The transverse-field Ising model on a 12-site fragment of the face-centred cubic lattice, at Γ = 0.5

With Pauli matrices on 12 sites, H = C − Γ Σ Xᵢ and C = Σ J ZᵢZⱼ over 23 bonds:
J = 1 on the path 2–3–…–6, the path 7–8–…–11, 1–3, 2–7, 2–8, 3–7, 3–8, 3–9, 4–8, 4–9, 4–10, 5–9, 5–10, 5–11, 6–10, 6–11, 10–12
Bound the lowest energy E₀.

Bounds are rounded outwards (lower ones down, upper ones up), and the values g(b) are rounded down before they are summed. Errors come from the printed bounds.

C is least, −13, in 2 configurations, such as {3,5,8,10} down, which frustrates 2–7, 3–8, 4–9, 5–10, 6–11. So −13 − 12×0.5 = −19 ≤ E₀ ≤ −13. Give each site half of its bonds' energy, of size at most ½Σ|J|. Xᵢ anticommutes with that, so E₀ ≥ −2×√(0.5² + 0.5²) − 4×√(0.5² + 1.5²) − 4×√(0.5² + 2.5²) − 2×√(0.5² + 3²) ≥ −24.020. That ignores frustration. Sharing out only 0.15C, and bounding the rest by C's minimum, E₀ ≥ −0.85×13 − 2×√(0.5² + 0.075²) − 4×√(0.5² + 0.225²) − 4×√(0.5² + 0.375²) − 2×√(0.5² + 0.45²) ≥ −18.100.

No off-diagonal element is positive, so E₀ ≥ min Hψ/ψ over configurations, for any ψ > 0 (Barta). Take ψ = r^(C/2) with r = 0.653. If flipping site i raises C by 2bᵢ, then Hψ/ψ = Σ g(bᵢ) with g(b) = −b/2 − 0.5×0.653ᵇ, which is at least −3.039 at b = 6, −2.56 at 5, −2.091 at 4, −1.64 at 3, −1.214 at 2, −0.827 at 1, −0.5 at 0, −0.266 at −1, −0.173 at −2, −0.296 at −3, −0.75 at −4, −1.712 at −5, −3.449 at −6. The worst configuration at 7 of the 19 values of C:
C | configurations | down spins of the worst | Hψ/ψ
−13 | 2 | {3,5,8,10} | 2g(4) + 4g(3) + 6g(1) ≥ −15.704
−11 | 12 | {1,3,5,8,10} | g(4) + 4g(3) + g(2) + 5g(1) + g(−1) ≥ −14.266
−9 | 42 | {1,2,4,6,7,9} | g(4) + 4g(3) + 4g(1) + g(0) + 2g(−1) ≥ −12.991
−1 | 776 | {3,6,8} | g(4) + 2g(3) + 3g(1) + 4g(−1) + g(−3) + g(−4) ≥ −9.962
5 | 352 | {3,8} | g(4) + g(3) + 3g(1) + 3g(−1) + 2g(−3) + g(−5) + g(−6) ≥ −12.763
11 | 80 | {3} | g(6) + g(1) + 3g(−1) + 5g(−3) + g(−5) + g(−6) ≥ −11.305
23 | 2 | {} | 2g(−1) + 4g(−3) + 4g(−5) + 2g(−6) ≥ −15.462
The other 12 values of C give at least −13.324, so Barta's bound is E₀ ≥ −15.704.

The eigenvector certifies −13.94654 ≤ E₀ ≤ −13.94653. It has mean X ≈ 0.31, and weight ≈ 0.69 on the 2 minima of C. Optimized Barta and Rayleigh bounds, with sizes counted after symmetry, and errors from that upper end relative to the 0.94653 that it gains below −13:
  log ψ ∝ C (1 parameter): −15.693 (185%) and −13.708 (25%)
  a weight per bond (8 parameters, 0.1 s): −14.186 (25%) and −13.834 (12%)
  + ZᵢZⱼ at distance 2 (15 parameters, 0.1 s): −14.026 (8.4%) and −13.903 (4.6%)
  + all ZᵢZⱼ (22 parameters, 0.1 s): −14.007 (6.4%) and −13.921 (2.7%)
  + any function of each bᵢ (33 parameters, 0.6 s): −13.961 (1.5%) and −13.9387 (0.83%)
Minimizing ⟨H⟩ subject only to ⟨O†O⟩ ≥ 0 needs no enumeration. It gives −14.162 (23%; 71 moments) with O spanned by 1 and single Paulis, −14.127 (19%; 169 moments) with bond ZZ too and −13.9484 (0.20%; 1038 moments, 2 s) with all bond strings.

The two simple lower bounds at other fields, each retuned, with wC shared out among the sites and the rest bounded by C's minimum:
Γ | w | anticommutation ≥ | r | Barta ≥ | E₀ ≤
0.25 | 0.1 | −15.58 | 0.572 | −14.10 | −13.24
1 | 0.3 | −23.20 | 0.741 | −19.68 | −16.57
3 | 0.95 | −43.60 | 0.8701 | −40.01 | −37.49
10 | 1 | −122.59 | 0.9536 | −121.45 | −120.52